Seven quantum particles joined as a network of 9 bonds: bounds from springs

Seven distinguishable particles of mass 1 move in the three-dimensional continuum at zero total momentum. They are bonded along 12, 13, 14, 15, 16, 23, 24, 34, 37, and H = Σpᵢ²/2mᵢ + Σ_bonds v(r), with ħ = 1. Bound the ground-state energy E for v = −1/r and v = r.

Bounds are rounded outwards (lower ones down, upper ones up), and the constants in their formulas in the safe direction; error margins can move even an exact value by one in its last digit. Percentages come from the printed numbers.

If the kinetic energy is at least Σap², with each p conjugate to its bond, then E is at least the sum of the lowest levels e(a) of ap² + v. The naive split divides each particle's 1/2m equally among its bonds. Any springs kr²/2 on the bonds give a split that wastes nothing: if their ground state has ⟨r²⟩ = (3/2)D on a bond, then a = kD²/2 and p = Σₗ⟨rₗ·r⟩pₗ/⟨r²⟩ (optimized Hall–Post). In the tables D, a and e are rounded down in turn, and sums count each bond of a row. For k = 1 the normal modes' z = ω² solve (z − 1)(z − 4)(z⁴ − 13z³ + 53z² − 71z + 28) = 0, and are 0.704, 1, 1.34, 4, 4.88, 6.07, so Σω = ΣD ≈ 9.67.
bonds | naive a | D | a
12, 14 | 1/10 + 1/6 = 4/15 | 0.95622 | 0.45717
13 | 1/10 + 1/8 = 9/40 | 0.92745 | 0.43008
15, 16 | 1/10 + 1/2 = 3/5 | 1.28792 | 0.82936
23, 34 | 1/6 + 1/8 = 7/24 | 0.97548 | 0.47578
24 | 1/6 + 1/6 = 1/3 | 0.99999 | 0.49999
37 | 1/8 + 1/2 = 5/8 | 1.30439 | 0.85071

For v = −1/r, scaling gives e(a) = −0.25/a. The best springs obey k ∝ 1/D^(3/2), solved by iteration (0.06 s) and rounded.
bond | naive e | e at k = 1 | tuned k | D | a | e
12 (×2) | −0.9375 | −0.5469 | 0.97 | 0.9992 | 0.4842 | −0.5164
13 | −1.1112 | −0.5813 | 1 | 0.9815 | 0.4816 | −0.5192
15 (×2) | −0.4167 | −0.3015 | 0.25 | 2.4668 | 0.7606 | −0.3287
23 (×2) | −0.8572 | −0.5255 | 0.95 | 1.0131 | 0.4875 | −0.5129
24 | −0.7500 | −0.5001 | 0.93 | 1.0286 | 0.4919 | −0.5083
37 | −0.4000 | −0.2939 | 0.24 | 2.5286 | 0.7672 | −0.3259
Summing over bonds gives E ≥ −6.6840 (naive), −4.1231 (k = 1) and −4.0694 (tuned k). Parabolas α + 0.0995 kr²/2 that touch v lie above it, so envelope theory gives Σα + (3/2)Σω ≤ −5.4239 + 11.4630 × √0.0995, and E ≤ −1.8080. A Gaussian with variances sD has ⟨H⟩ ≤ 2.8658/s − 6.2915/√s, so E ≤ −3.4530 at s = 0.83. Write it as exp(−ρ²/4s). Any function of this hyperradius ρ sees at most −0.63685∇² − 25.562/ρ in 18 dimensions, the operator that reproduces those terms, so E ≤ −3.5502.
Thus −4.0694 ≤ E ≤ −3.5502. Relative to the best upper bound, the three splits fall short by 88%, 16% and 15%, and the envelope misses by 49%. Tuning the springs closes 9% of the gap left at k = 1.

For v = r, scaling gives e(a) ≥ 2.3381 a^(1/3). The best springs obey k ∝ 1/√D, solved by iteration (0.06 s) and rounded.
bond | naive e | e at k = 1 | tuned k | D | a | e
12 (×2) | 1.504 | 1.80117 | 0.98 | 0.97143 | 0.46240 | 1.80801
13 | 1.422 | 1.76487 | 1 | 0.94157 | 0.44327 | 1.78273
15 (×2) | 1.972 | 2.19673 | 0.81 | 1.42263 | 0.81966 | 2.18813
23 (×2) | 1.550 | 1.82528 | 0.97 | 0.99134 | 0.47663 | 1.82637
24 | 1.621 | 1.85573 | 0.96 | 1.01665 | 0.49611 | 1.85092
37 | 1.999 | 2.21542 | 0.81 | 1.43934 | 0.83903 | 2.20523
Summing over bonds gives E ≥ 15.094 (naive), 17.48238 (k = 1) and 17.48390 (tuned k). Parabolas α + 0.798 kr²/2 that touch v lie above it, so envelope theory gives Σα + (3/2)Σω ≤ 6.171 + 13.823 × √0.798, and E ≤ 18.520. A Gaussian with variances sD has ⟨H⟩ ≤ 3.4558/s + 15.202 √s, so E ≤ 17.535 at s = 0.591. Functions of its hyperradius see at most −0.76796∇² + 3.6333 ρ in 18 dimensions, so E ≤ 17.524.
Thus 17.48390 ≤ E ≤ 17.524. Relative to the best upper bound, the three splits fall short by 14%, 0.24% and 0.23%, and the envelope misses by 5.7%. Tuning the springs closes 4% of the gap left at k = 1.